Is there a gap in a qutrit chain with the moves 10 ↔ 20, 11 ↔ 21 and 12 ↔ 22?

Each site of an infinite chain has the states |0⟩, |1⟩, |2⟩, and H = Σhᵢ, where hᵢ acts on 2 consecutive sites as P₁ + P₂ + P₃ + P₄, with orthogonal projectors on
P₁: 2|10⟩ − |20⟩
P₂: |11⟩ − |21⟩
P₃: 2|12⟩ + 3|22⟩
P₄: the span of |01⟩, |02⟩
Bound Δ, the infimum of the positive spectrum over all finite defects and domain walls between zero-energy states.

All bounds are rounded outwards (lower ones down, upper ones up). The percentage width comes from the printed bounds, as does the percentage after “at least”, which is rounded down.

The moves conserve the count N(1) + N(2). Up to period 3, the repeating pattern on which no term acts is 0.

Upper bounds. H maps a finite defect in such patterns only to other shapes and positions of it, and any positive level among these is at least Δ. A search of hundreds of defects for low levels gave these examples:
- …000 101 000…, …000 201 000…, …000 102 000… and …000 202 000… form a closed class, which stays in place. On it 5H = [[18,−2,−2,0], [−2,15,0,−2], [−2,0,15,−2], [0,−2,−2,12]]. Here the lowest level is 2.
- …000 11 000…, …000 21 000…, …000 12 000… and …000 22 000… form a closed class, which stays in place. On it 130H = [[299,−65,−52,0], [−65,299,0,−52], [−52,0,196,60], [0,−52,60,246]]. Here the lowest level is at most 1.100, a root of 13x⁴ − 104x³ + 299x² − 364x + 158.
- …000 1 000… and …000 2 000… form a closed class, which stays in place. On it 5H = [[9,−2], [−2,6]]. Here the lowest level is 1.

On 3 sites, h₁+h₂ splits the strings on which it acts into connected classes:
001 (and 1 more with this spectrum): 1
010 020 (and 4 more with this spectrum): [[9,−2], [−2,6]]/5, eigenvalues 1, 2
100 200: [[4,−2], [−2,1]]/5, eigenvalues 0, 1
110 120 210 220: [[169,−52,−65,0], [−52,66,0,60], [−65,0,169,−52], [0,60,−52,116]]/130, characteristic polynomial 13x⁴ − 52x³ + 65x² − 26x + 2, eigenvalues 0.100, 0.564, 1.44, 1.90
111 121 211 221: [[26,−13,−13,0], [−13,21,0,12], [−13,0,26,−13], [0,12,−13,31]]/26, characteristic polynomial 104x⁴ − 416x³ + 520x² − 208x + 25, eigenvalues 0.227, 0.366, 1.63, 1.77
112 122 212 222: [[21,12,−13,0], [12,26,0,12], [−13,0,21,12], [0,12,12,36]]/26, characteristic polynomial 2197x⁴ − 8788x³ + 10985x² − 4394x + 450, eigenvalues 0.156, 0.464, 1.54, 1.84

A short certificate, checked exactly, is M = 0.3{h₁,h₂} + 0.7{h₂,h₃} + {h₁,h₃} + ΣᵢΣ_P aᵢ(P) Pᵢ ≥ 0, where h = ΣP:
projector | a₁, a₂, a₃ | 1 − Σa
P₁ | 0.01, 0.4, 0.19 | 0.4
P₂ | 0.2, 0.4, 0 | 0.4
P₃ | 0.25, 0.4, −0.05 | 0.4
P₄ | 0.2, 0.2, 0.2 | 0.4
The anticommutators have total weight 1 at each distance up to 2, as in H², and farther terms commute and have products ≥ 0. So the translates of M add up to at most H² − 0.4H, and Δ ≥ 0.4.

Lower bounds. Let εₘ be the least nonzero level of m consecutive terms with open ends. Terms more than 1 apart commute, so their products are ≥ 0, and ‖h‖ ≤ 1. Squaring the block and adding its translates, as Knabe did, then gives Δ ≥ (mεₘ − 1)/(m − 1), which no length below makes positive. Gosset and Mozgunov's weights j(m + 1 − j) on the terms give (ε₇ − 1/12) at m = 7. More flexibly, a semidefinite program makes Σᵢⱼhᵢhⱼ/(m − |i − j|) − γΣhᵢ/m + Y⊗1 − 1⊗Y ≥ 0 on the block, where Y acts on the excited states of m − 1 terms, within each class of strings that they connect. Over all translates Y cancels and only distant products are missing, so H² ≥ γH and Δ ≥ γ.
m | largest matrix | εₘ ≥ | in the class of | Gosset–Mozgunov | unknowns in Y | γ | seconds
2 | 4 | 0.0999 | 110 | none | 5 | fails (≈ −0.68) | 0.02
3 | 8 | 0.0999 | 1100 | none | 48 | 0.644 | 0.07
4 | 16 | 0.0999 | 11000 | none | 225 | 0.839 | 0.2
5 | 32 | 0.0999 | 110000 | none | 1056 | 0.999999 | 0.6
6 | 64 | 0.0999 | 1100000 | none | – | not run | 0.2
7 | 128 | 0.0999 | 11000000 | 0.0165 | – | not run | 0.4

What mattered at m = 5. Each version of that inequality is limited by a worst block state (uncertified), whose products at distance 0, 1, … add up to about the best γ, in units of its energy. With Y = 0 it has 50, 50, ≈0, ≈0, ≈0% of its energy on successive terms, whereas Y forces equal shares.
version | % of its energy in the leading parts of h | products by distance | γ
Y = 0 | P₁: 50, P₂: 49, P₃: 1 | 1.000, −1.125, ≈0, ≈0, ≈0 | none
no products beyond distance 1 | P₂: 54, P₃: 46 | 1.000, −1.016 | none
full | P₄: 100 | 1.000, ≈0, ≈0, ≈0, ≈0 | 0.999999

So 0.999999 ≤ Δ ≤ 1, a width of under 0.001% of the upper bound. The level ε₇ ≤ 0.1000, with 50, 50, ≈0, ≈0, ≈0, ≈0, ≈0% of its energy on successive terms, lies at least 89% below Δ: the ends put it inside the bulk gap.